Saturation field of competing exchange on the J₁–J₂ diamond lattice, J = (−2, 1)

Spins 1/2 sit on the infinite J₁–J₂ diamond lattice. Its 3D cell has two sites (A1, A2), and A2(1,0,0) is A2 shifted by (1,0,0) cells. Each cell's 16 bonds form two symmetry classes:
class 1, J₁ = −2: A1–A2, A1–A2(1,0,0), A1–A2(0,1,0), A1–A2(0,0,−1) (first neighbours, making a connected net)
class 2, J₂ = 1: A1–A1(1,0,0), A1–A1(0,1,0), A1–A1(0,0,1), A1–A1(1,−1,0), A1–A1(1,0,1), A1–A1(0,1,1), A2–A2(1,0,0), A2–A2(0,1,0), A2–A2(0,0,1), A2–A2(1,−1,0), A2–A2(1,0,1), A2–A2(0,1,1) (second neighbours, making separate nets)
H = Σ J Sᵢ·Sⱼ − h Σ Sᶻᵢ counts each bond once, with ħ = 1. Bound h*, the least h at which the fully polarized state is a ground state.

Bounds are rounded outwards (lower ones down, upper ones up), and a tiny safety margin can shift even round values. Gaps and percentages come from the printed bounds.

Let p₁, p₂ average the singlet projector Π = 1/4 − S·S by class, and n average ν = 1/2 − Sᶻ. A cell's energy exceeds the polarized state's by 8p₁ − 12p₂ + 2hn. Since 0 ≤ Πᵢⱼ ≤ νᵢ + νⱼ, and the antiferromagnetic couplings sum to 12 at A1, h* ≤ 12.

Give a magnon, or one flipped spin, the amplitudes u = 1, 0 on A1, A2, changing sign with each step along the second or third axis. A bond's Π is then (Δu)²/2, and by class Σ(Δu)² is 4 × 1² = 4 and 4 × 2² = 16. So h* ≥ (−2 × 4 + 16)/(2 × 1) = 4.

Each of these optimized states lies below the polarized one for h under its entry, by interval arithmetic.
state | h* ≥
one magnon, with Bloch phases (0°, 120°, 120°) per cell | 4.500
two magnons over 3000 nearby relative positions, with Bloch phases (0°, 0°, 0°) per cell | 4.641
six unentangled spins, repeated by (1,0,0) (1,−1,1) (0,1,2), with n = 0.05 | 4.267
one 16-site cluster, repeated by (2,−1,0) (1,0,2) (0,2,0), with n = 0.09 | 4.311
one 16-site cluster joined by four 4-site gates, repeated by (2,−1,0) (1,0,2) (0,2,0), with n = 0.09 | 4.327
A search for compact bound states of three or four magnons found none that beats one magnon.

Spread the coefficients of 8p₁ − 12p₂ + 2hn over a cluster to make an operator W, perhaps with added terms whose weights cancel over equivalent places. If W ≥ 0, then summing its symmetry copies shows that no state lies below the polarized one, so h* ≤ h. Here are six of 50 clusters tried with tuned weights, each the best trade-off of bound and simplicity in its size range, except V, picked as a weaker contrast:
I, A1 with four of its 16 neighbours: A1, A2, A2(1,0,0), A2(0,1,0), A2(0,0,−1)
II, a triangle with four of its 30 neighbours: A1, A2, A1(0,0,1), A1(−1,0,0), A1(0,−1,0), A1(1,0,1), A1(0,1,1)
III, a class-1 bond with six of its 24 neighbours: A1, A2, A1(−1,0,0), A1(0,−1,0), A1(0,0,1), A2(1,0,0), A2(0,1,0), A2(0,0,−1)
IV, a triangle with eight of its 30 neighbours: A1, A2, A1(0,0,1), A1(−1,0,0), A1(0,−1,0), A2(0,0,1), A2(0,0,−1), A2(1,0,0), A2(0,1,0), A2(1,0,1), A2(0,1,1)
V, a class-2 triangle with nine of its 31 neighbours: A1, A1(1,0,0), A1(0,0,−1), A2(1,0,0), A2(0,0,−1), A2(1,0,−1), A2(0,1,0), A2(1,1,0), A2(0,1,−1), A1(1,−1,0), A1(0,−1,−1), A1(1,−1,−1)
VI, a class-2 tetrahedron with ten of its 34 neighbours: A1, A1(1,0,0), A1(0,1,0), A1(0,0,−1), A2, A2(2,0,0), A2(0,2,0), A2(0,0,−2), A2(1,0,0), A2(0,1,0), A2(0,0,−1), A2(1,1,0), A2(1,0,−1), A2(0,1,−1)
The table has the best h at which a search by Newton's method certified each, to 0.001, with the number of free weights in brackets.
cluster | sites | equal weights | tuned weights | added pair terms | added three-site terms | gap relative to 4.641 | seconds
I | 5 | 7.501 | 5.251 (1) | none free | none free | 13% | 0.5
II | 7 | 9.006 | 5.251 (8) | 5.249 (18) | 5.247 (34) | 13% | 3
III | 8 | 5.715 | 5.219 (3) | 5.204 (7) | 5.167 (14) | 11% | 4
IV | 11 | 7.701 | 5.180 (14) | 5.164 (40) | not run | 11% | 8
V | 12 | 7.110 | 6.026 (4) | 5.971 (12) | not run | 29% | 5
VI | 14 | 7.701 | 5.134 (5) | 5.120 (11) | not run | 10% | 31

At h = 5.14, number the sites of VI from 1 to 14 and share out these weights evenly:
Π, class 1, total 8: 1.56 over 1–5, 2–6, 3–7, 4–8; 6.44 over 1–9, 1–10, 1–11, 2–9, 2–12, 2–13, 3–10, 3–12, 3–14, 4–11, 4–13, 4–14
Π, class 2, total −12: −0.06 over 1–2, 1–3, 1–4, 2–3, 2–4, 3–4; −5.32 over 5–9, 5–10, 5–11, 6–9, 6–12, 6–13, 7–10, 7–12, 7–14, 8–11, 8–13, 8–14; −6.62 over 9–10, 9–11, 9–12, 9–13, 10–11, 10–12, 10–14, 11–13, 11–14, 12–13, 12–14, 13–14
ν, total 10.28: −1.7 over 1, 2, 3, 4; 2.6 over 5, 6, 7, 8; 9.38 over 9, 10, 11, 12, 13, 14
With 1 to 6 flipped spins, W's lowest levels are 0.00063, 0.0010, 0.0089, 0.039, 0.098, 0.14, and no other sector of flipped spins goes below the least of them. Interval Cholesky factorization proves W ≥ 0.00063 outside the polarized state, where it vanishes, so h* ≤ 5.14. The table's 5.134 comes from a separate certificate at that h, with the weights tuned to seven decimals.

The best upper bound is the table's entry for VI with added pair terms, whose certificate isn't printed. So 4.641 ≤ h* ≤ 5.120. Cluster VI closes 93% of the distance from 12 to 4.641. The softest single magnon found would put the threshold at 4.500, which the state of two magnons proves too low by at least 0.141.